The head of the 2 ← 0 band of ⁹Be⁸⁰Se

For the ¹Σ⁺ state of ⁹Be⁸⁰Se, let ρ = r/(1.901 Å) > 0 be the scaled bond length and z = 1 − 1/ρ. At rotational quantum number J, in cm⁻¹,

H_J = 0.576(−d²/dρ² + J(J + 1)/ρ²) + V, V = 287500z² − 234000z³ − 481000z⁴ − 14000z⁵ + 7400000z⁶.

The constant B = 0.576 belongs to the reduced mass 8.0989 u. V was fitted to CCSD(T)/def2-TZVPP energies from 1.63 to 2.27 Å (rms error 5 cm⁻¹ about its unrounded minimum) and made to keep a single well outside that range; the rounded numbers define H_J.

Its eigenvalues are E(v, J), v = 0, 1, …. The R branch has lines R(J) = E(2, J + 1) − E(0, J). Find a J at which they stop rising and turn back, and prove it. All claims are about this model, not about experiment.

Bounds, including derived ones, are rounded outwards (lower ones down, upper ones up). Widths come from the rounded bounds, not all of which are printed.

An uncertified grid solution has rotational constants B₀ = 0.573773 and B₂ = 0.564774. With m = J + 1 the lines are then near 1596.74 + 1.138547m − 0.008999m², highest at J ≈ 62.3. The centrifugal term −4Dm³, with D = 0.576²/287500 = 1.15×10⁻⁶, moves this to 59.46, and the grid's own lines peak at J = 59. A proof needs opposite signs for

R(59) − R(58) = E(2, 60) − E(2, 59) − E(0, 59) + E(0, 58),
R(60) − R(59) = E(2, 61) − E(2, 60) − E(0, 60) + E(0, 59).

Upper bounds alone decide neither. Sharp lower bounds up to v = 2 need a rough one on v = 3. Sturm's theorem gives V ≥ 228000(z − 0.0005)² − 1 on z < 1. This Kratzer potential has the exact levels 228000·0.9995²·(1 − g/n²) − 1, with g = 228000/0.576 = 395833.333 and n = v + ½ + √(g + (J + ½)²). Hence E(3, 58) ≥ 4432.4 (n = 635.366745), E(3, 59) ≥ 4498 (n = 635.460112), E(3, 60) ≥ 4564.7 (n = 635.555048) and E(3, 61) ≥ 4632.5 (n = 635.651551).

At J = 60, the 3 functions ρ^(694 + k) exp(−684ρ), k = 0, 1, 2, have Ritz values θ = 2490.034, 3277.146, 4054.107, rounded up. The residuals (H − θᵢ)φᵢ of the Ritz vectors have the Gram matrix

G ≈ [137.47, −41.994, 1.9627; −41.994, 533.52, −134.69; 1.9627, −134.69, 1272.1].

The distances to 4564.7 are d = 2074.7, 1287.6, 510.59. Lehmann's lower bounds are the eigenvalues of the matrix form of Temple's formula,

θᵢδᵢⱼ − Gᵢⱼ/√(dᵢdⱼ) ≈ [2489.967, 0.026, −0.002; 0.026, 3276.731, 0.166; −0.002, 0.166, 4051.615],

namely E(0, 60) ≥ 2489.966, E(1, 60) ≥ 3276.731 and E(2, 60) ≥ 4051.614.

The table's first two rows take their upper bounds from ρ^694 to ρ^696, times exp(−684ρ), and each later row adds one power at either end. Widths of enclosures are relative to 2B = 1.152, the spacing of lines near the band's origin. Bounds that are not printed are kept to 7 decimals. Lehmann's times leave out optimizing the Kratzer potential and the exponents.

lower bounds | width of E(0, 60) | width of E(2, 60) | R(59) − R(58) | R(60) − R(59) | time
Kratzer | 4120% | 16800% | [−241, 241] | [−241, 241] | 200 ms
Lehmann, 3 functions | 5.9% | 216% | [−2.7, 2.6] | [−2.7, 2.6] | 30 ms
Lehmann, 5 functions | 0.0028% | 209% | [−2.5, 2.5] | [−2.5, 2.4] | 30 ms
Lehmann, 7 functions | 1.7×10⁻⁵% | 0.16% | [0.0026, 0.0064] | [−0.0177, −0.0141] | 30 ms
Lehmann, 9 functions | 8.7×10⁻⁶% | 0.020% | [0.00418, 0.00463] | [−0.01622, −0.01573] | 30 ms
Lehmann, 11 functions | 8.7×10⁻⁶% | 3.5×10⁻⁵% | [0.0044108, 0.0044117] | [−0.0159682, −0.0159672] | 40 ms

Both signs are first decided with 7 functions. The last row gives

J | E(0, J) | E(2, J + 1) | R(J)
58 | [2355.3677981, 2355.3677982] | [3986.7995577, 3986.7995580] | [1631.4317595, 1631.4317599]
59 | [2422.1225642, 2422.1225643] | [4053.5587350, 4053.5587354] | [1631.4361707, 1631.4361712]
60 | [2489.9757678, 2489.9757679] | [4121.3959709, 4121.3959713] | [1631.4202030, 1631.4202035]

So the R branch of ⁹Be⁸⁰Se turns back at J = 59, about 34.7 cm⁻¹ above the band's origin. The rigid estimate 62.3 is 3 lines too late, and the corrected one, 59.46, names the right line.

Gaps and ratios use the printed bounds unless stated. Intermediate decimals and uncertified values are each rounded from full precision, but the formula for the lines and both estimates of J use the printed constants.